Bound states of a network with five attractive vertices and four leads

The wires are AB, AC, CD, CF, DE, DH, EG, EH, FH, GI, HI of length 1. Half-infinite leads start at E, H (two of them) and I. A continuous ψ has the energy ∫ψ′² + Σαψ(vertex)², with α = −2 at B, C, F and G; α = −1 at H; α = 0 at D, E and I; α = 1 at A. Count the levels λ = −κ² below the continuum, and bound them.

Bounds on λ and κ are rounded outwards (lower ones down, upper ones up), and for the supersolution κ coth κℓ is rounded down and κ/sinh κℓ up. Percentages and factors come from the printed bounds, and are rounded up.

For given vertex values, named after the vertices, the least energy is approached with ψ linear on the wires and nearly constant on the leads:

3A² − B² + C² + 3D² + 3E² + 3H² + 2I² − 2AB − 2AC − 2CD − 2CF − 2DE − 2DH − 2EG − 2EH − 2FH − 2GI − 2HI
= −(B + A)² + 4(A − C/4)² + (3/4)(C − 4D/3 − 4F/3)² − (4/3)(F + D + 3H/4)² + 3(D − E/3)² + (8/3)(E − 3G/8 − 3H/8)² − (3/8)(G + H + 8I/3)² + (15/4)H² + (14/3)I².

With three negative squares, there are exactly three negative levels.

Cutting every wire at its midpoint lowers all levels, and forcing ψ = 0 at a vertex's neighbours raises the lowest. Either way, each attractive vertex is left at the centre of a star, whose κ solves one equation.

vertex | cut star | pinned star
B | κ[tanh(κ/2)] = 2, κ ≤ 2.4 | κ[coth(κ)] = 2, κ ≥ 1.91
C | κ[3 tanh(κ/2)] = 2, κ ≤ 1.223 | unbound: Σ1/ℓ = 3 ≥ 2
F, G | κ[2 tanh(κ/2)] = 2, κ ≤ 1.544 | unbound: Σ1/ℓ = 2 ≥ 2
H | κ[2 + 4 tanh(κ/2)] = 1, κ ≤ 0.367 | unbound: Σ1/ℓ = 4 ≥ 1

So −5.76 ≤ λ₁ ≤ −3.64.

For given vertex values, the least energy plus κ²∫ψ² is a quadratic form. Its matrix Q has the diagonal α + κ×(leads) + Σκ coth κℓ and the off-diagonals −κ/sinh κℓ. At κ = 1.99, (κ coth κℓ, κ/sinh κℓ) is (2.065, 0.555) for ℓ = 1. Rounded down and applied to (6, 52, 2, 1, 1, 1, 1, 1, 1), Q gives

A: 5.130×6 − 0.555×(52 + 2) = 0.81
B: 0.065×52 − 0.555×6 = 0.05
C: 4.195×2 − 0.555×(6 + 1 + 1) = 3.95
D: 6.195×1 − 0.555×(2 + 1 + 1) = 3.975
E: 8.185×1 − 0.555×(1 + 1 + 1) = 6.52
F: 2.130×1 − 0.555×(2 + 1) = 0.465
G: 2.130×1 − 0.555×(1 + 1) = 1.02
H: 11.240×1 − 0.555×(1 + 1 + 1 + 1) = 9.02
I: 6.120×1 − 0.555×(1 + 1) = 5.01

Such a positive vector with no negative row (a supersolution) makes Q positive semidefinite, so λ₁ ≥ −3.9601. In general Q has one negative pivot for each level below −κ². Take the pivots from A to I.

At κ = 1.985 they are 5.12, 0.0010, 0.646, 5.71, 8.11, 1.60, 2.08, 10.9, 5.93, and at 1.984 the negative one is C's −43, so −3.9403 ≤ λ₁ ≤ −3.9362.
At κ = 1.01 they are 3.64, −0.879, 1.80, 3.56, 4.76, 0.192, 0.485, 0.874, 0.162, and at 1.009 the negative ones are B's −0.88 and I's −0.023, so −1.0201 ≤ λ₂ ≤ −1.0180.
At κ = 0.829 they are 3.44, −1.01, 1.48, 3.12, 4.23, −0.202, 0.255, 10.9, 0.015, and at 0.828 the negative ones are B's −1.0, F's −0.20 and I's −0.0069, so −0.6873 ≤ λ₃ ≤ −0.6855.

Against those upper bounds, κ² of the deepest cut stars overstates the binding energies by at most 47%, a factor of 2.4 and a factor of 3.5, and the supersolution, with κ set just above the numerical ground state's, overstates the first by at most 0.61%.

With R the inverse of the zero-energy form's matrix, changing one α by −1/Rᵥᵥ makes that form singular, and a level passes through zero.

vertex | α | Rᵥᵥ | the count becomes
A | 1 | 4/15 | 4 for α < −11/4
B | −2 | −11/15 | 2 for α ≥ −7/11 ≈ −0.636
C | −2 | 4/15 | 4 for α < −23/4
D | 0 | 5/14 | 4 for α < −14/5
E | 0 | 3/14 | 4 for α < −14/3
F | −2 | −17/70 | 2 for α ≥ 36/17 ≈ 2.12
G | −2 | −92/105 | 2 for α ≥ −79/92 ≈ −0.859
H | −1 | 4/15 | 4 for α < −19/4
I | 0 | 3/14 | 4 for α < −14/3